Whole electrons as constraints: ClNC as the C–N bond stretches, (8e, 7o)

The model geometry is linear, with these bond lengths in Å: C–N 1.18; N–Cl 1.62. From there C–N is set to r = 1.18, 2.4, 2.9 and 3.8 Å, the pieces moving rigidly. At each point H is the Coulomb Hamiltonian of 8 electrons in the 7 active orbitals of a ¹A₁ CASSCF/cc-pVDZ solution, with 11 inner orbitals (7 a₁, 2 b₁, 2 b₂) kept full. This finite model is defined by its integrals in double precision, and its lower bounds say nothing about the continuum.

The active orbitals are rotated to diagonalize their Löwdin population on one side of the bond, A (C), assigned to A if that exceeds ½, and made natural within each side. At 3.8 Å, A has orbitals 1, 2, 3 and 4 of these (C2v labels):
1 (a₁): C 2sσ
2 (b₁): C 2pπ
3 (b₂): C 2pπ
4 (a₁): C 2pσ
5 (a₁): σ on N; N 2s 72%, N 2p 26%
6 (b₁): N 2pπ
7 (b₂): N 2pπ

E(r) is H's lowest singlet eigenvalue, in millihartree (mEh) from −551.835 hartree, and the stretching energy is E(3.8 Å) − E(1.18 Å). Do the density-matrix lower bounds share out fractions of an electron, and what does it buy to forbid that?

Energy bounds are rounded outwards (lower ones down, upper ones up). The gaps and percentages that follow come from the printed numbers.

⟨H⟩ is linear in the one- and two-electron density matrices (the moments), so its minimum under conditions that every state obeys is a lower bound, here certified in interval arithmetic. The minimizing moments are called the optimum. With annihilators a, occupations n = a†a and their total N, ⟨B†B⟩ ≥ 0 for any linear combination B of monomials aa (D), a†a† (Q) or a†a (G). For aaa (T1) or a†aa (T2), the three-electron terms cancel in ⟨B†B + BB†⟩ ≥ 0. The moments are spin-invariant, and obey the sum rules ⟨X(N − 8)⟩ = ⟨XS_z⟩ = 0 for X = 1 or a†a.

A count K, meaning a sum of occupations with integer coefficients, has integer eigenvalues, so ⟨(K − j)(K − j − 1)⟩ ≥ 0 for every whole j. This cut is linear in the moments. It says that if ⟨K⟩ has the fractional part f, then K's variance is at least f(1 − f), where G only asks for 0.

Full CI gives a numerically exact trial state Ψ, and a stretching energy of 269.023 mEh. Each lower bound below is followed by its gap to the trial energy, as a share of that. N_A counts the active electrons on A, and is listed by its mean and variance (rounded and uncertified).
r | E ≤ | N_A in Ψ | E ≥ by DQG | its N_A | E ≥ by DQG+T1+T2 | its N_A
1.18 Å | 0.313 | 4.367, 0.829 | −7.30 (2.8%) | 4.367, 0.801 | −0.345 (0.24%) | 4.368, 0.823
2.4 Å | 265.759 | 4.040, 0.069 | 253.91 (4.4%) | 4.012, 0.078 | 264.523 (0.46%) | 4.019, 0.073
2.9 Å | 268.229 | 4.008, 0.011 | 262.42 (2.2%) | 4.002, 0.013 | 268.160 (0.026%) | 4.008, 0.012
3.8 Å | 269.336 | 4.000, 0.000 | 264.53 (1.8%) | 4.000, 0.001 | 269.332 (0.0015%) | 4.000, 0.000
At 3.8 Å neither optimum clearly breaks the cut for N_A, but other counts can still be too sharp.

At 3.8 Å, Ψ has the leading weights |2110211⟩ 0.9770, |0112211⟩ 0.0225, |2111111⟩ 0.0004 (digits are occupations), and the mean occupations 1.95, 1.00, 1.00, 0.05, 2.00, 1.00, 1.00. The DQG optimum has 1.93, 1.00, 1.00, 0.07, 2.00, 1.00, 1.00. A search over coefficients 0 and ±1 now adds, at first one at a time, cuts that are violated by over 0.001 (n with no arrow counts both spins). Each line describes the optimum under the cuts above it, only the first few are shown, and a sum marked ≈ was taken before rounding. From DQG, each line's cut is the best of up to six tried.

From DQG, where E ≥ 264.53:
K = n₂↓ + n₃↓ + n₆↓ − n₁↓ − n₄↓ has the mean 0.500 + 0.500 + 0.500 − 0.965 − 0.035 ≈ 0.500 and, from its terms' variances and covariances, the variance 0.250 + 0.250 + 0.250 + 0.034 + 0.034 + 2(0.060 − 0.161 − 0.006 − 0.005 − 0.161 − 0.006 − 0.005 + 0.006 + 0.006 − 0.033) ≈ 0.210, below 0.500×0.500 = 0.250 (in Ψ, 0.500 and 0.250). Imposing ⟨K(K − 1)⟩ ≥ 0 gives E ≥ 264.55, with 0.4% of the gap closed.
K = n₂↓ + n₃↓ + n₇↓ − n₁↓ − n₄↓ has the mean 0.496 and the variance 0.179, below 0.496×0.504 = 0.250 (in Ψ, 0.500 and 0.250). Imposing ⟨K(K − 1)⟩ ≥ 0 gives E ≥ 264.74, with 4.4% of the gap closed so far.
K = n₁↑ + n₆↑ − n₁↓ has the mean 0.500 and the variance 0.227, below 0.500×0.500 = 0.250 (in Ψ, 0.500 and 0.250). Imposing ⟨K(K − 1)⟩ ≥ 0 gives E ≥ 265.17, with 13% of the gap closed so far.
K = n₁↑ + n₇↑ − n₁↓ has the mean 0.500 and the variance 0.208, below 0.500×0.500 = 0.250 (in Ψ, 0.500 and 0.250). Imposing ⟨K(K − 1)⟩ ≥ 0 gives E ≥ 269.120, with 96% of the gap closed so far.
K = n₁↓ + n₂ + n₃ + n₄ − n₆ − n₇ has the mean 1.0227 and the variance 0.0154, below 0.0227×0.9773 = 0.0222 (in Ψ, 1.0229 and 0.0227). Imposing ⟨(K − 1)(K − 2)⟩ ≥ 0 gives E ≥ 269.177, with 97% of the gap closed so far.

At 2.4 Å, the orbitals are 1 [C 2sσ, a₁], 2 [C 2pπ, b₁], 3 [C 2pπ, b₂], 4 [C 2pσ, a₁], 5 [σ on N, a₁], 6 [N 2pπ, b₁] and 7 [N 2pπ, b₂], with the first 4 on A. Ψ has the leading weights |2110211⟩ 0.900, |2111111⟩ 0.048, |0112211⟩ 0.020, |2010221⟩ 0.0072, and the mean occupations 1.96, 0.99, 0.99, 0.10, 1.94, 1.01, 1.01. The DQG optimum has 1.93, 0.97, 0.97, 0.13, 1.92, 1.04, 1.04.

From DQG, where E ≥ 253.91:
K = n₁↑ + n₆↑ − n₁↓ has the mean 0.518 and the variance 0.230, below 0.518×0.482 = 0.250 (in Ψ, 0.505 and 0.251). Imposing ⟨K(K − 1)⟩ ≥ 0 gives E ≥ 254.38, with 4.0% of the gap closed.
K = n₁↑ + n₇↑ − n₁↓ has the mean 0.518 and the variance 0.214, below 0.518×0.482 = 0.250 (in Ψ, 0.505 and 0.251). Imposing ⟨K(K − 1)⟩ ≥ 0 gives E ≥ 257.09, with 27% of the gap closed so far.
K = n₁↑ + n₂ + n₃ has the mean 2.917 and the variance 0.058, below 0.917×0.083 = 0.076 (in Ψ, 2.962 and 0.049). Imposing ⟨(K − 2)(K − 3)⟩ ≥ 0 gives E ≥ 257.26, with 28% of the gap closed so far.
K = n₁↑ + n₅↑ − n₁↓ has the mean 0.9551 and the variance 0.0401, below 0.9551×0.0449 = 0.0429 (in Ψ, 0.9709 and 0.0287). Imposing ⟨K(K − 1)⟩ ≥ 0 gives E ≥ 257.38, with 29% of the gap closed so far.

From DQG+T1+T2, where E ≥ 264.523:
K = n₆ + n₇ has the mean 2.0446 and the variance 0.0338, below 0.0446×0.9554 = 0.0426 (in Ψ, 2.0184 and 0.0300). Imposing ⟨(K − 2)(K − 3)⟩ ≥ 0 gives E ≥ 264.582, with 4.8% of the gap closed.

The lower bounds after up to 25 such cuts each (at most 12 a round), with the share of each gap that the cut for N_A alone closes, and that all of them close (– if the search found none violated by over 0.001 at the start, or there was no gap):
r | DQG and cuts | N_A alone | all cuts | DQG+T1+T2 and cuts | N_A alone | all cuts
1.18 Å | −7.24 (2.8%) | – | 0.8% | −0.345 (0.24%) | – | –
2.4 Å | 257.58 (3.0%) | – | 31% | 264.582 (0.44%) | – | 4.8%
2.9 Å | 266.649 (0.59%) | – | 73% | 268.160 (0.026%) | – | –
3.8 Å | 269.191 (0.054%) | – | 97% | 269.332 (0.0015%) | – | –

At 3.8 Å, DQG with cuts (7.6 s, the whole search included) is still looser than DQG+T1+T2 without (1.3 s). In this orbital space the stretching energy is at least 264.53 − 0.313 = 264.217 mEh by DQG, and at least 269.332 − 0.313 = 269.019 by DQG+T1+T2.